Ground-state bootstrap of a double well coupled to three harmonic modes

On the whole of ℝ⁴, with ħ = 1, H = ½(p_x² + p_y² + p_z² + p_w²) + V and
  V = (x² − 1)² + (y − x²)² + 2(z − y)² + 0.25w² + x²w².
Bound the ground energy E₀ on both sides.

Bounds, including derived ones, are rounded outwards (lower ones down, upper ones up). Widths, growth factors and percentages come from the printed numbers, and keep two significant digits.

Expanded, V = 2x⁴ + x²w² − 2x²y − 2x² + 3y² − 4yz + 2z² + 0.25w² + 1. The ground state is invariant under w → −w and x → −x. The partial derivatives of V are
  V_x = 8x³ + 2xw² − 4xy − 4x
  V_y = −2x² + 6y − 4z
  V_z = −4y + 4z
  V_w = 2x²w + 0.5w
Stationarity, ⟨[H, O]⟩ = 0, gives
  O = xp_x: ⟨p_x²⟩ = 8⟨x⁴⟩ + 2⟨x²w²⟩ − 4⟨x²y⟩ − 4⟨x²⟩
  O = yp_y: ⟨p_y²⟩ = −2⟨x²y⟩ + 6⟨y²⟩ − 4⟨yz⟩
  O = zp_z: ⟨p_z²⟩ = −4⟨yz⟩ + 4⟨z²⟩
  O = wp_w: ⟨p_w²⟩ = 2⟨x²w²⟩ + 0.5⟨w²⟩
  O = p_y: −2⟨x²⟩ + 6⟨y⟩ − 4⟨z⟩ = 0
  O = p_z: −4⟨y⟩ + 4⟨z⟩ = 0
So E₀ = ⟨ε⟩, with ε = 6x⁴ + 3x²w² − 5x²y − 4x² + 6y² − 8yz + 4z² + 0.5w² + 1.

Every state has ⟨O†O⟩ ≥ 0, and the ground state also has ⟨O†[H, O]⟩ ≥ 0, as O cannot lower its energy. For O = ∂_x + W, with a polynomial W, these are ⟨P⟩ ≥ 0 and ⟨N⟩ ≥ 0, where
  P = xV_x + W² − W_x, N = ½V_xx − 2WV_x + 0.5|∇W|², and likewise in the other variables.

From below:
  O = ∂_x + 0.5x: P₁ = 8x⁴ + 2x²w² − 4x²y − 3.75x² − 0.5
  O = ∂_y + 2.2y − z − 1.2x²: P₂ = 1.44x⁴ − 7.28x²y + 2.4x²z + 10.84y² − 8.4yz + z² − 2.2
  O = ∂_z − y + 1.7z − 0.7x²: P₃ = 0.49x⁴ + 1.4x²y − 2.38x²z + y² − 7.4yz + 6.89z² − 1.7
  O = ∂_w + 0.7w: P₄ = 2x²w² + 0.99w² − 0.7
  ε − 0.5P₁ − 0.5P₂ − 0.5P₃ − 0.5P₄ = 1.035x⁴ + x²w² − 0.06x²y − 0.01x²z − 2.125x² + 0.08y² − 0.1yz + 0.055z² + 0.005w² + 3.55
This equals 2.4 + 0.005w² + x²w² + vᵀGv, where the positive pivots of G's Gaussian elimination show that it is a sum of squares:
  v = (z, y, x², 1), G = [0.055, −0.05, −0.005, 0; −0.05, 0.08, −0.03, 0; −0.005, −0.03, 1.035, −1.0625; 0, 0, −1.0625, 1.15], pivots ≈ 0.055, 0.035, 1.0, 0.021
Hence E₀ ≥ 2.4.

From above:
  O = ∂_x + 5.3x: N₅ = −84.8x⁴ − 21.2x²w² + 42.4x²y + 54.4x² + w² − 2y + 12.045
  O = ∂_y + 2.4y − 0.1z: N₆ = 9.6x²y − 0.4x²z − 28.8y² + 20.4yz − 0.8z² + 5.885
  O = ∂_z − 0.1y + 2z + 0.1x²: N₇ = 0.8x²y − 0.8x²z + 0.02x² − 0.8y² + 16.8yz − 16z² + 4.005
  O = ∂_w + 1.8w: N₈ = −7.2x²w² + x² − 1.8w² + 1.87
  −ε − 0.0718N₅ − 0.22N₆ − 0.262N₇ − 0.321N₈ − 0.06V_y − 0.102V_z = 0.08864x⁴ + 0.83336x²w² − 0.36592x²y + 0.2976x²z − 0.11216x² + 0.5456y² − 0.8896yz + 0.368z² + 0.006w² + 0.1916y − 0.168z − 4.809111
This equals −4.9 + 0.006w² + 0.83336x²w² + vᵀGv:
  v = (z, y, x², 1), G = [0.368, −0.4448, 0.1488, −0.084; −0.4448, 0.5456, −0.18296, 0.0958; 0.1488, −0.18296, 0.08864, −0.05608; −0.084, 0.0958, −0.05608, 0.090889], pivots ≈ 0.37, 0.0080, 0.027, 0.046
Hence E₀ ≤ 4.9.

Give weight 1 to x and w and weight 2 to y, z and each momentum. Both conditions, for all O up to a total weight, and stationarity, for products of two such O, form a semidefinite program in the moments. Its least and greatest ⟨H⟩ bound E₀, and its duals are checked exactly. The width between the bounds is relative to the zero-point energy, E₀ − min V ≈ 3.64.

constraints | free moments | lower | upper | width | seconds
⟨V⟩ with position moments only | 14 | 0 | none | — | 0.06
weight 2, without ⟨O†[H, O]⟩ ≥ 0 | 11 | 2.45 | none | — | 0.09
weight 2 (12 operators) | 11 | 2.45 | 4.46 | 0.55 | 0.1
weight 3 (28 operators) | 36 | 3.621 | 3.89 | 0.074 | 0.3
weight 4 (72 operators) | 87 | 3.64184 | 3.6433 | 4.0×10⁻⁴ | 2
weight 5 (144 operators) | 226 | 3.6419898 | 3.64199391 | 1.1×10⁻⁶ | 56

Trial states give E₀ ≤ 3.95 (Hartree product) and E₀ ≤ 3.642004 (20 oscillator states a variable). The bootstrap's upper bound passes the first at weight 3.

With constraints left out at weight 4, each bound's distance from the opposite end of the best interval, [3.6419898, 3.64199391], grows by the factor in brackets:

restriction | lower | upper
⟨O†[H, O]⟩ ≥ 0 only to weight 3, stationarity kept | 3.6359 (×40) | 3.88 (×180)
⟨O†O⟩ only to weight 3 | 3.6393 (×18) | 3.662 (×15)
no O of weight 4 acts on x | 3.625 (×110) | 3.86 (×170)
no O of weight 4 acts on z | 3.64161 (×2.5) | 3.662 (×15)
no O of weight 4 acts on w | 3.6405 (×9.7) | 3.681 (×30)

The same constraints bound other means. The further columns are uncertified.

mean of | certified at weight 4 | a loose optimum at weight 2, without ⟨O†[H, O]⟩ ≥ 0 | Hartree product state
y | [0.38855, 0.38920] | 1.06 | 0.36
z | [0.38855, 0.38920] | 1.06 | 0.36
x² | [0.38855, 0.38920] | 1.06 | 0.36
y² | [0.48974, 0.49032] | 1.42 | 0.33
z² | [0.57309, 0.57366] | 1.51 | 0.38
w² | [0.46604, 0.46676] | 0.71 | 0.45
x²y² | [0.24641, 0.24715] | not fixed | 0.12
z²w² | [0.25719, 0.25747] | not fixed | 0.17
y²w² | [0.21622, 0.21648] | not fixed | 0.15

The variance of w is at least 0.466, so the dipole sum rule makes its polarizability at least 4 × 0.466² ≥ 0.868. A Gaussian with variances 0.3, 0.2, 0.25 and 0.48, centred at (0, 0.3, 0.3, 0), gives E₀ ≤ 4.017, above the best upper bound by 10% of the zero-point energy. The harmonic approximation min V + ½Σω, with min V ≈ 0 and ω ≈ 0.68, 1.58, 2.83, 4.19, gives 4.64, which is provably too high.